A one-dimensional cluster A₂B with contact forces

The real line holds two bosons A of mass 9 and one particle B of mass 4. H = Σpᵢ²/2mᵢ + Σgᵢⱼδ(xᵢ − xⱼ) over three pairs (ħ = 1), where g(AA) = 1 and g(AB) = −2. Is A₂B stable, and where is the bottom E of its spectrum?

Decimal bounds, including those on the margin of stability, are rounded outwards (lower ones down, upper ones up). Percentages come from the printed bounds.

A pair of reduced mass μ has the cusp exp(−κ|x|), with κ = −μg: κ(AA) = −1 × 9/2 = −9/2 and κ(AB) = 2 × 36/13 = 72/13. So AB is bound at −½ × 72/13 × 2 = −72/13.

Hall–Post: the internal kinetic energy is the sum of the pairs' relative ones with weights (mᵢ + mⱼ)/22, and each weight divides that pair's energy. Dropping the AA repulsion leaves E ≥ −2 × (72/13)/(13/22) = −3168/169 ≥ −18.7456.

Barta: E is at least the least Hψ/ψ of any positive ψ. The product ψ of the three cusps cancels every δ, and decays in each gap at the rate a = Σκ of the pairs spanning it. With vᵢ = −∂ᵢ ln ψ/mᵢ, the two orderings up to reflection have
ordering | a | v | Hψ/ψ = −Σ½mv² | probability
AAB | 27/26, 144/13 | −3/26, −29/26, 36/13 | −81/1352 − 7569/1352 − 2592/169 = −14193/676 | 3/19
ABA | 27/26, 27/26 | −3/26, 0, 3/26 | −81/1352 − 81/1352 = −81/676 | 16/19
The least value, in AAB, proves E ≥ −14193/676 ≥ −20.9956. The probabilities go as 1/Πa, halved for ABA with no separate mirror image, and averaging gives E ≤ −3375/988 ≤ −3.4159.

The v need not be a gradient. Squaring ∂ᵢ + mᵢvᵢ proves E ≥ −max Σ½mv² whenever the separation speeds of two neighbours, before and after their exchange, add up to at least −2g: −2 for AA and 4 for AB. The optimum rounds to this, with v reversed and negated in mirror images.
ordering | v | Σ½mv²
AAB | 0, −0.88, 1.99 | 11.405
ABA | −1.13, 0, 1.13 | 11.4921
In AAB, for instance, AA has 2 × (−0.88) = −1.76 and AB has 2.87 + 1.13 = 4 with ABA. Hence E ≥ −11.4921.

For an upper bound, let the rate in a gap depend freely on the two groups that it separates: a = 5 for A–AB and 9.5 for B–A₂.
ordering | probability | v | Σ½mv² | contacts Σga
AAB | 0.5128 | −5/9, −0.5, 2.375 | 13.80 | 5 − 19 = −14
ABA | 0.4872 | −5/9, 0, 5/9 | 2.778 | −10 − 10 = −20
The unrounded entries give E ≤ −8.4953, and sums of 3, 8 and 24 such functions, with identical particles told apart and then symmetrized, give −9.0314, −9.1629 and −9.1774 (0.40 s).

Against E ≤ −9.1774, relative gaps are 104% for Hall–Post, 129% for Barta and 25% for the unrounded v, whose bound is −11.4295 (4 ms). Dropping the AA repulsion lowers that to −12.869. Uncertified, the optimum's multipliers (and the trial state) give probability 0.718 (0.571) to AAB and 0.282 (0.429) to ABA, while ⟨δ⟩ is under 0.01 (2.08) for AA and 5.71 (5.10) for AB.

Thresholds are −72/13 for A + AB and 0 for B + A₂. So A₂B is stable, by at least 3.6389 and at most 5.8911, against A + AB.